Building the Kantorovich potential of four atoms on 10 sites of a kagome lattice

A finite lattice model has four atoms, at most one per site. Along two unit vectors at 60°, the sites are A (2,0), B (3,0), C (4,0), D (1,1), E (3,1), F (0,2), G (1,2), H (2,2), J (3,2), K (1,3):

    A B C
   D   E
  F G H J
     K

The soft-core pair energy 200/(1 + r⁶/8) is rounded to w = 178, 46, 22, 5, 2, 1 at squared distances r² = 1, 3, 4, 7, 9, 12. The mean occupations are ρ = A 0.3, B 0.4, C 0.2, D 0.4, E 0.6, F 0.2, G 0.6, H 0.7, J 0.3, K 0.3. A plan is a mixture of configurations (lists of occupied sites) with these means, and V is the least mean repulsion of any plan. No quantum state with these occupations has less.

The pair energies are
    B   C   D   E   F   G   H   J   K
A 178  22 178  46  22  46  22   5   5
B     178  46 178   5  22  46  22   5
C           5 178   1   5  22  46   2
D              22 178 178  46   5  22
E                   5  46 178 178  22
F                     178  22   2  46
G                         178  22 178
H                             178 178
J                                  46

Given any potential u on the sites, call a configuration's repulsion minus its sum of u its net energy. If c is the lowest of the 210 net energies, averaging gives V ≥ c + Σ u_i ρ_i. Start from u = 0. The lowest configurations are ACFJ, ACFK, so V ≥ c = 22 + 22 + 5 + 1 + 46 + 2 = 98.

If every lowest configuration has at most k atoms in a set S, but ρ(S) > k, raising u on S by δ gains δ(ρ(S) − k), until a fuller configuration ties. Each step scans many sets for an S with a large gain. It lists the configurations that are lowest, then one that ties with them soonest and its present net energy.
1. S = BCEGHK has ρ = 2.8 but gets at most 2 from ACFJ, ACFK. BCFK has 3 there, at 237, so δ = 139. Now u = (0, 139, 139, 0, 139, 0, 139, 139, 0, 139), c = −180, V ≥ 209.2.
2. S = DFG has ρ = 1.2 but gets 1 from ACFK, BCFK. BCFG has 2 there, at 389 − 139 − 139 − 139 = −28, so δ = 152. Now u = (0, 139, 139, 152, 139, 152, 291, 139, 0, 139), c = −332, V ≥ 239.6.
3. S = ABDEGH has ρ = 3 but gets at most 2 from ACFK, BCFG, BCFK. BCDG has 3 there, at 434 − 139 − 139 − 152 − 291 = −287, so δ = 45. Now u = (45, 184, 139, 197, 184, 152, 336, 184, 0, 139), c = −422, V ≥ 284.6.
4. S = EHJ has ρ = 1.6 but gets at most 1 from BCDG, BCFG, BDGJ, BEFG, CDEG, CDGH. AEFH has 2 there, at 295 − 45 − 184 − 152 − 184 = −270, so δ = 152. Now u = (45, 184, 139, 197, 336, 152, 336, 336, 152, 139), c = −574, V ≥ 375.8.
5. S = HJK has ρ = 1.3 but gets at most 1 from AEFH, BDGJ, BEFG, BEFH, CDEG, CDGH. BFHJ has 2 there, at 275 − 184 − 152 − 336 − 152 = −549, so δ = 25. Now u = (45, 184, 139, 197, 336, 152, 336, 361, 177, 164), c = −599, V ≥ 383.3.
6. S = ABCEGK has ρ = 2.4 but gets at most 2 from AEFH, BDGJ, BEFH, BFHJ, CDGH. ACGH has 3 there, at 295 − 45 − 139 − 336 − 361 = −586, so δ = 13. Now u = (58, 197, 152, 197, 349, 152, 349, 361, 177, 177), c = −625, V ≥ 388.5.
7. S = HJK has ρ = 1.3 but gets 1 from ACGH, AEFH, BDEK, BDGJ, BEFH, CDGH. BGHJ has 2 there, at 468 − 197 − 349 − 361 − 177 = −616, so δ = 9. Now u = (58, 197, 152, 197, 349, 152, 349, 370, 186, 186), c = −634, V ≥ 391.2.
8. S = EG has ρ = 1.2 but gets 1 from ACGH, AEFH, BDEK, BDGJ, BEFH, BGHJ, CDGH, DEHK. BEGK has 2 there, at 451 − 197 − 349 − 349 − 186 = −630, so δ = 4. Now u = (58, 197, 152, 197, 353, 152, 353, 370, 186, 186), c = −638, V ≥ 392.

The lowest configurations can now be mixed into ρ, and such a plan attains the bound:
probability | configuration | repulsion | sum of u
0.2 | ACGH | 22 + 46 + 22 + 5 + 22 + 178 = 295 | 933
0.2 | DEHK | 22 + 46 + 22 + 178 + 22 + 178 = 468 | 1106
0.1 | AEFH | 46 + 22 + 22 + 5 + 178 + 22 = 295 | 933
0.1 | BDGJ | 46 + 22 + 22 + 178 + 5 + 22 = 295 | 933
0.1 | BEFH | 178 + 5 + 46 + 5 + 178 + 22 = 434 | 1072
0.1 | BEGK | 178 + 22 + 5 + 46 + 22 + 178 = 451 | 1089
0.1 | BGHJ | 22 + 46 + 22 + 178 + 22 + 178 = 468 | 1106
0.1 | DEGJ | 22 + 178 + 5 + 46 + 178 + 22 = 451 | 1089
Hence V = 0.2·295 + 0.2·468 + 0.1·295 + 0.1·295 + 0.1·434 + 0.1·451 + 0.1·468 + 0.1·451 = 392, which is 213.18 below the mean field, Σ_{i<j} w_ij ρ_i ρ_j = 605.18. Relative to that 213.18, the gap was 138% initially, 71% after step 2, 7.6% after step 4, 1.6% after step 6 and 0.38% after step 7.